Bounds on the spin states of a linear bridge between two e_g³ ions

The cluster has five orbitals and eight electrons, with model parameters in eV:
- ions A and B: orbitals z² and x²−y² at ε = −4.5, with z² raised by 0.3; U = 3, J = 0.5
- ligand L: orbital z at ε = 0; no interaction
Each atom has Σ εᵢnᵢ + U Σ nᵢ↑nᵢ↓, plus Kanamori's (U − 5J/2)nᵢnⱼ − 2J Sᵢ·Sⱼ + J(c†ᵢ↑c†ᵢ↓cⱼ↓cⱼ↑ + h.c.) for each pair of its orbitals. The hopping −t Σσ (c†ᵢσ cⱼσ + h.c.) has t = 0.6 for A(z²)–L(z) and B(z²)–L(z).

E(S) is this finite model's lowest energy with total spin S, measured from −13.4 eV, the rounded minimum without hopping. Which spin is lowest, and how much of the Hilbert space does a proof need?

Bounds are rounded outwards (lower ones down, upper ones up, after a tiny safety margin that can shift even round values). Unless stated otherwise, differences and percentages come from the printed numbers, and those marked ≤ are rounded up.

Write n(s) for an atom with n electrons and spin s. The atomic multiplets used below are
- A and B: 2(0) at −6.283 and −5.117; 3(1/2) at −6.7; 4(0) at −4.4
- L: 0 for any filling

Sort the states of spin S into classes by the multiplet on each atom, merging classes that differ by a symmetry of the bond pattern. If a state's parts have lengths xₖ, then ⟨H⟩ ≥ Σ fₖxₖ² − 2Σ τₖₗxₖxₗ, where fₖ is class k's atomic energy and τₖₗ, for l < k, is the norm of the hopping between two classes. So this comparison matrix's lowest eigenvalue bounds E(S) from below. H also conserves the parity of the electron count in each of {A(z²), L(z), B(z²)}, A(x²−y²) and B(x²−y²), so each parity sector can have its own matrix, and E(S) is at least the least of their bounds. Numerically a lowest state lies in (even, even, even) for S = 0 and 1. There the matrix has five classes for S = 0 and two classes for S = 1.

class | A L B | f | τ to earlier rows, S = 0 | τ to earlier rows, S = 1 | x² at the bound, S = 0 | true weight
1 | 3(1/2) 2(0) 3(1/2) | 0 | – | – | 0.848 | 0.848
2 | 4(0) 1(1/2) 3(1/2) | 2.3 | 0.849 to 1 | 0.849 to 1 | 0.135 | 0.135
3 | 4(0) 2(0) 2(0) | 2.717 | 0.738 to 2 | no such state | 0.008 | 0.008
4 | 4(0) 2(0) 2(0) | 3.883 | 0.418 to 2 | no such state | 0.001 | 0.001
5 | 4(0) 0(0) 4(0) | 4.6 | 1.20 to 2 | no such state | 0.008 | 0.008

With their entries unrounded, the matrices' lowest eigenvalues are at least −0.3385 and −0.2792. Next, keep all states below a cut in f. Alone they give an upper bound. Keeping their coupling to the rest, whose own block is replaced by floors from its comparison matrix, gives a lower bound. For S = 0 the cuts keep 4 and 12 of 15 states. The last row is a verified diagonalization, and the others took 0.05 s in all.

method | E(0) | E(1)
classes by charge alone | ≥ −0.341 | ≥ −0.297
classes by multiplet | ≥ −0.339 | ≥ −0.280
classes by multiplet and parity | ≥ −0.339 | ≥ −0.280
cut at 1 eV | [−0.339, 0.001] | [−0.280, 0.001]
cut at 3 eV | [−0.339, −0.297] | [−0.280, −0.279]
all states | [−0.3385, −0.3384] | [−0.2792, −0.2791]

For S = 0 the multiplet bound in the sector shown is tight to 10⁻⁶ eV before rounding. The ground state is a singlet, and the triplet is 59.2 to 59.4 meV higher. Given its upper bound, the rows down to classes by charge alone already exclude the other spin shown.

With every hopping scaled, the bound by multiplet and parity and a numerical eigenvector give these brackets.

factor | E(0) | E(1) | width/|E(0)|
0.25 | [−0.01970, −0.01969] | [−0.01941, −0.01940] | ≤0.06%
0.5 | [−0.08023, −0.08022] | [−0.07577, −0.07576] | ≤0.02%
1.5 | [−0.78888, −0.78887] | [−0.56538, −0.56537] | ≤0.01%
2 | [−1.39256, −1.39255] | [−0.90001, −0.89999] | ≤0.01%